A particle in a wavy disc with the harmonics 1, 2 and 3

A hard wall follows (ρ cos t, ρ sin t), with ρ = 1 + 0.3 cos t + 0.1 cos 2t − 0.05 cos 3t. Bound the lowest eigenvalue λ of the continuum −∇² inside.

Bounds, including those on the sums u and v, are rounded outwards (lower ones down, upper ones up). Percentages come from the printed bounds.

The area is 1.05125π, so Faber–Krahn gives λ ≥ 5.501. In polar coordinates, these two sums solve −∇²ψ = k²ψ exactly, for k = 2.35 and 2.38:

u = J₀(2.35r) + 0.76 J₁(2.35r) cos θ + 0.46 J₂(2.35r) cos 2θ − 0.48 J₃(2.35r) cos 3θ + 0.3 J₄(2.35r) cos 4θ + 1.1 J₅(2.35r) cos 5θ − 5.8 J₆(2.35r) cos 6θ + 10 J₇(2.35r) cos 7θ
v = J₀(2.38r) + 0.77 J₁(2.38r) cos θ + 0.48 J₂(2.38r) cos 2θ − 0.49 J₃(2.38r) cos 3θ + 0.31 J₄(2.38r) cos 4θ + 1.1 J₅(2.38r) cos 5θ − 5.5 J₆(2.38r) cos 6θ + 9.6 J₇(2.38r) cos 7θ

Along the part of the wall that symmetry doesn't repeat, with each term rounded to four decimals and left out if that gives zero:

t | r | u on the wall | v on the wall
0° | 1.350 | −0.3128 + 0.2070 + 0.2229 − 0.1625 + 0.0467 + 0.0597 − 0.0888 + 0.0364 = 0.0086 | −0.3236 + 0.1972 + 0.2318 − 0.1691 + 0.0501 + 0.0629 − 0.0900 + 0.0379 = −0.0028
15° | 1.341 | −0.3070 + 0.2061 + 0.1933 − 0.1137 + 0.0229 + 0.0150 − 0.0090 = 0.0076 | −0.3180 + 0.1969 + 0.2011 − 0.1184 + 0.0246 + 0.0158 − 0.0094 = −0.0074
30° | 1.310 | −0.2854 + 0.2037 + 0.1119 − 0.0214 − 0.0456 + 0.0757 − 0.0260 = 0.0129 | −0.2972 + 0.1962 + 0.1166 − 0.0229 − 0.0481 + 0.0768 − 0.0271 = −0.0057
45° | 1.247 | −0.2360 + 0.1957 + 0.1007 − 0.0369 − 0.0304 + 0.0155 = 0.0086 | −0.2494 + 0.1909 + 0.1052 − 0.0397 − 0.0320 + 0.0162 = −0.0088
60° | 1.150 | −0.1436 + 0.1675 − 0.1081 + 0.1222 − 0.0143 + 0.0151 − 0.0376 + 0.0065 = 0.0077 | −0.1586 + 0.1656 − 0.1135 + 0.1279 − 0.0154 + 0.0160 − 0.0382 + 0.0068 = −0.0094
75° | 1.026 | −0.0037 + 0.1018 − 0.1725 + 0.0680 + 0.0098 + 0.0177 − 0.0059 = 0.0152 | −0.0196 + 0.1018 − 0.1819 + 0.0714 + 0.0106 + 0.0187 − 0.0062 = −0.0052
90° | 0.900 | 0.1581 − 0.1738 + 0.0124 + 0.0096 = 0.0063 | 0.1428 − 0.1840 + 0.0134 + 0.0098 = −0.0180
105° | 0.800 | 0.2929 − 0.1144 − 0.1297 − 0.0375 + 0.0041 − 0.0056 + 0.0011 = 0.0109 | 0.2789 − 0.1158 − 0.1376 − 0.0396 + 0.0044 − 0.0060 + 0.0012 = −0.0145
120° | 0.750 | 0.3618 − 0.2206 − 0.0683 − 0.0449 − 0.0032 − 0.0021 − 0.0034 − 0.0004 = 0.0189 | 0.3487 − 0.2238 − 0.0726 − 0.0474 − 0.0035 − 0.0023 − 0.0034 − 0.0004 = −0.0047
135° | 0.753 | 0.3583 − 0.3121 − 0.0320 − 0.0065 + 0.0031 − 0.0005 = 0.0103 | 0.3452 − 0.3165 − 0.0338 − 0.0071 + 0.0033 − 0.0006 = −0.0095
150° | 0.790 | 0.3069 − 0.3829 + 0.0735 − 0.0039 + 0.0047 + 0.0046 + 0.0009 = 0.0038 | 0.2931 − 0.3878 + 0.0781 − 0.0042 + 0.0050 + 0.0046 + 0.0010 = −0.0102
165° | 0.832 | 0.2495 − 0.4252 + 0.1366 + 0.0414 + 0.0047 − 0.0018 + 0.0004 = 0.0056 | 0.2351 − 0.4298 + 0.1449 + 0.0436 + 0.0051 − 0.0019 + 0.0004 = −0.0026
180° | 0.850 | 0.2253 − 0.4384 + 0.1620 + 0.0617 + 0.0102 − 0.0077 − 0.0069 − 0.0017 = 0.0045 | 0.2106 − 0.4429 + 0.1718 + 0.0650 + 0.0110 − 0.0082 − 0.0071 − 0.0018 = −0.0016

A fine grid with a bound on the second derivative proves u ≥ 0.0037 and v ≤ −0.0013 on the whole wall. As v(0) = 1, a nodal domain of v lies inside, so λ ≤ 2.38² = 5.6644. If u were negative somewhere inside, that nodal domain would have the level 2.35², and so by Faber–Krahn an area of at least 1.047π. For r ≤ 0.1, |Jₘ(x)| ≤ (x/2)ᵐ/m! gives u ≥ J₀(0.235) − 0.093 > 0. The remaining area 1.04125π is too small. So u is positive, and by Barta λ ≥ 2.35² = 5.5225. Linear programs for the coefficients, which must leave a margin for the gaps in the grid, give:

highest order | lower | upper | gap/upper | time
0 | 3.1 | 10.5 | 70% | 0.2 s
1 | 4.55 | 7.15 | 36% | 0.4 s
2 | 5.01 | 6.08 | 18% | 0.5 s
4 | 5.51 | 5.69 | 3.2% | 0.6 s
7 | 5.565 | 5.633 | 1.2% | 0.9 s
11 | 5.590 | 5.607 | 0.30% | 1.3 s
17 | 5.5955 | 5.6022 | 0.12% | 1.3 s

The best lower bound, 5.5955, beats Faber–Krahn by 1.7%.